Twelve impenetrable particles of unequal masses

Point particles of masses 1, 1, 6, 1, 6, 1, 6, 1, 6, 1, 6 and 6 keep that order in a hard box of length 1. H = −Σ(1/mᵢ)∂ᵢ², and ψ vanishes at every contact, so this is a billiard in a 12-simplex. Bound its ground energy E, in units of π².

Bounds are rounded outwards (lower ones down, upper ones up). Percentages come from the printed bounds.

Equal masses m are free fermions with E = 650/m, and adding mass lowers E, so 325/3 ≤ E ≤ 650.

Let s₀, …, s₁₂ be the gaps. Their product φ is positive, and its local energy Hφ/φ, whose minimum is a lower bound (Barta), is 2/(s₀s₁) + 2/(s₁s₂) + 1/(3s₂s₃) + 2/(s₃s₄) + 1/(3s₄s₅) + 2/(s₅s₆) + 1/(3s₆s₇) + 2/(s₇s₈) + 1/(3s₈s₉) + 2/(s₉s₁₀) + 1/(3s₁₀s₁₁) + 1/(3s₁₁s₁₂). Apply AM–GM with the weights (7, 6, 2, 8, 1, 8, 1, 8, 1, 8, 2, 4)/56. The resulting monomial is least at s = (7, 13, 8, 10, 9, 9, 9, 9, 9, 9, 10, 6, 4)/112, so π²E ≥ 8×56³/(4⁴·6¹⁵·7¹⁴·8⁴⁰·9⁵⁴·10²⁰·12⁴·13¹³·24⁴)^(1/56), or E ≥ 215.7.

Dropping the kinetic energy of every (k + 1)-th particle turns it into a wall that may stand anywhere. A block between walls costs e/length², and by Hölder the blocks together cost at least (Σ∛e)³. Unequal blocks are triangles and tetrahedra, certified by finite elements. Their e and all cube roots are rounded down.

k | frozen particles | blocks' masses and e | cost
1 | 1, 3, 5, 7, 9, 11 | (1) 1; (1) 1; (1) 1; (1) 1; (1) 1; (6) 1/6 | (1 + 1 + 1 + 1 + 1 + 0.550)³ ≥ 170.9
1 | 2, 4, 6, 8, 10, 12 | (1) 1; (6) 1/6; (6) 1/6; (6) 1/6; (6) 1/6; (6) 1/6 | (1 + 0.550 + 0.550 + 0.550 + 0.550 + 0.550)³ ≥ 52.73
2 | 1, 4, 7, 10 | (1, 6) 2.475; (6, 1) 2.475; (1, 6) 2.475; (6, 6) 5/6 | (1.352 + 1.352 + 1.352 + 0.941)³ ≥ 124.7
2 | 2, 5, 8, 11 | (1) 1; (6, 1) 2.475; (1, 6) 2.475; (6, 1) 2.475; (6) 1/6 | (1 + 1.352 + 1.352 + 1.352 + 0.550)³ ≥ 176.1
2 | 3, 6, 9, 12 | (1, 1) 5; (1, 6) 2.475; (6, 1) 2.475; (1, 6) 2.475 | (1.709 + 1.352 + 1.352 + 1.352)³ ≥ 191.6
3 | 1, 5, 9 | (1, 6, 1) 9.806; (1, 6, 1) 9.806; (1, 6, 6) 5.220 | (2.140 + 2.140 + 1.734)³ ≥ 217.5
3 | 2, 6, 10 | (1) 1; (6, 1, 6) 4.941; (6, 1, 6) 4.941; (6, 6) 5/6 | (1 + 1.703 + 1.703 + 0.941)³ ≥ 152.8
3 | 3, 7, 11 | (1, 1) 5; (1, 6, 1) 9.806; (1, 6, 1) 9.806; (6) 1/6 | (1.709 + 2.140 + 2.140 + 0.550)³ ≥ 279.5
3 | 4, 8, 12 | (1, 1, 6) 8.718; (6, 1, 6) 4.941; (6, 1, 6) 4.941 | (2.058 + 1.703 + 1.703)³ ≥ 163.1

Each particle moves in k of its k + 1 rows, so E ≥ 170.9 + 52.73 ≥ 223.6, E ≥ (124.7 + 176.1 + 191.6)/2 ≥ 246.2 and E ≥ (217.5 + 152.8 + 279.5 + 163.1)/3 ≥ 270.9. From above, try Πsᵃ, with a power a for each gap.

gap | adjacent Σ1/m | a | Σ(1/m)/(2a − 1) | mean s
s₀ | 1 | 3/2 | 1/2 | 4/50.5 = 0.079
s₁ | 1 + 1 = 2 | 7/4 | 4/5 | 4.5/50.5 = 0.089
s₂ | 1 + 1/6 = 7/6 | 3/2 | 7/12 | 4/50.5 = 0.079
s₃ | 1/6 + 1 = 7/6 | 3/2 | 7/12 | 4/50.5 = 0.079
s₄ | 1 + 1/6 = 7/6 | 3/2 | 7/12 | 4/50.5 = 0.079
s₅ | 1/6 + 1 = 7/6 | 3/2 | 7/12 | 4/50.5 = 0.079
s₆ | 1 + 1/6 = 7/6 | 3/2 | 7/12 | 4/50.5 = 0.079
s₇ | 1/6 + 1 = 7/6 | 3/2 | 7/12 | 4/50.5 = 0.079
s₈ | 1 + 1/6 = 7/6 | 3/2 | 7/12 | 4/50.5 = 0.079
s₉ | 1/6 + 1 = 7/6 | 3/2 | 7/12 | 4/50.5 = 0.079
s₁₀ | 1 + 1/6 = 7/6 | 3/2 | 7/12 | 4/50.5 = 0.079
s₁₁ | 1/6 + 1/6 = 1/3 | 1 | 1/3 | 3/50.5 = 0.059
s₁₂ | 1/6 | 1 | 1/6 | 3/50.5 = 0.059

With Σ(2a + 1) = 50.5 and the fourth column's sum, Dirichlet's integral gives π²E ≤ 49.5×48.5×(141/20)/4. A polynomial factor improves on it:

degree | terms | E ≤ | excess over 279.5 | time
0 | 1 | 428.8 | 53% | 6 ms
1 | 13 | 420.5 | 50% | 6 ms
2 | 91 | 385.0 | 38% | 20 ms
3 | 455 | 373.8 | 34% | 0.7 s

So 279.5 ≤ E ≤ 373.8, where the lower bound is the cost of freezing particles 3, 7 and 11, since each row is a bound by itself. The last trial state has the mean gaps (0.078, 0.097, 0.081, 0.081, 0.081, 0.081, 0.080, 0.080, 0.080, 0.080, 0.080, 0.055, 0.046).